Three lower bounds compared for a three-term power-law potential in three dimensions

A particle in three dimensions has H = −∇² + V with V = r²/5 + r/2 − 1/r (ħ²/2m = 1). E₀ is its lowest energy with angular momentum ℓ = 2. Bound E₀ by a solvable potential, by a factorization and by Temple's inequality.

Bounds are rounded outwards (lower ones down, upper ones up), and energy variances are rounded up. Gaps, percentages and ratios of misses come from the rounded numbers as printed.

Writing ψ = r²Yf(r), with Y a spherical harmonic, makes f a radial function in 7 dimensions, with ∇²f = f″ + 6f′/r and weight r⁶.

The isotonic potential V₀ = 49r²/256 − 51/(16r²) has levels eₙ = (7/16)(4n + 11/2). Since
  r²(V − V₀ − 53/40) = 11r⁴/1280 + r³/2 − 53r²/40 − r + 51/16 = (r − 2)²(11r²/1280 + 171r/320 + 247/320) + (1/160)(r − 4)² ≥ 0
min–max gives E₀ ≥ 77/32 + 53/40 = 597/160.

For real W(r), integrating ‖f′ + Wf‖² by parts gives H = A†A + U, with A = d/dr + W and U = V + div W − W², where div W = W′ + 6W/r (it is enough to treat f that vanish near r = 0). As A†A ≥ 0, E₀ ≥ inf U, and a number lies under U if the difference can be written with no negative term. With W = br + a, U = (1/5 − b²)r² + (1/2 − 2ab)r + 7b − a² + (6a − 1)/r, and inf U is largest near a = 0.335 and b = 0.447. For W = 11r/25 + 7/20,
  div W = 77/25 + 21/(10r) and W² = 121r²/625 + 77r/250 + 49/400
  U = 4r²/625 + 24r/125 + 1183/400 + 11/(10r)
  r(U − 391/100) = 4r³/625 + 24r²/125 − 381r/400 + 11/10 = (r − 5/2)²(4r/625 + 29/4000) + (867/4000)(r − 75/34)² ≥ 0
so E₀ ≥ 391/100 = 3.91.

Let E₁ be the next level in this sector. The isotonic potential V₀ = 49r²/256 − 51/(16r²) has levels eₙ = (7/16)(4n + 11/2). Since
  r²(V − V₀ − 21/16) = 11r⁴/1280 + r³/2 − 21r²/16 − r + 51/16 = (r − 2)²(11r²/1280 + 171r/320 + 253/320) + r/40 + 1/40 ≥ 0
min–max gives E₁ ≥ 133/32 + 21/16 = 175/32 > 27/5. If E₁ ≥ ρ, then (H − E₀)(H − ρ) ≥ 0, so a state of mean energy η < ρ and variance σ² gives Temple's bounds η − σ²/(ρ − η) ≤ E₀ ≤ η.

For f = φ = r^(3/2) e^(−2r), (H + 4)f = (r²/5 + r/2 + 17/r − 39/(4r²))φ. Averaging over the normalized φ², ⟨rⁿ⁺¹⟩/⟨rⁿ⟩ = (n + 10)/4, so ⟨1/r⁴⟩ = 16/189, ⟨1/r³⟩ = 8/63, ⟨1/r²⟩ = 2/9, ⟨1/r⟩ = 4/9, ⟨r⟩ = 5/2, ⟨r²⟩ = 55/8, ⟨r³⟩ = 165/8 and ⟨r⁴⟩ = 2145/32. Then
  (f, (H + 4)f) = ⟨r²/5 + r/2 + 17/r − 39/(4r²)⟩ = 11/8 + 5/4 + 68/9 − 13/6 = 577/72
  ‖(H + 4)f‖² = ⟨r⁴/25 + r³/5 + r²/4 + 34r/5 + 131/10 − 39/(4r) + 289/r² − 663/(2r³) + 1521/(16r⁴)⟩ = 429/160 + 33/8 + 55/32 + 17 + 131/10 − 13/3 + 578/9 − 884/21 + 169/21 = 32491/504
so η = −4 + 577/72 = 289/72 and σ² = 32491/504 − (577/72)² < 0.244. Thus E₀ ≥ 289/72 − 0.244/(27/5 − 289/72) > 3.837.

So 3.910 ≤ E₀ ≤ 4.014, a gap of 5.1% of the kinetic energy (2.03). Numerically (uncertified) E₀ ≈ 3.9601. On the same scale the lower bounds 3.731, 3.910 and 3.837 miss it by 11%, 2.5% and 6.1%, and the upper by 2.7%. Here the factorization comes 0.1231/0.0501 ≈ 2.5 times closer than Temple's inequality.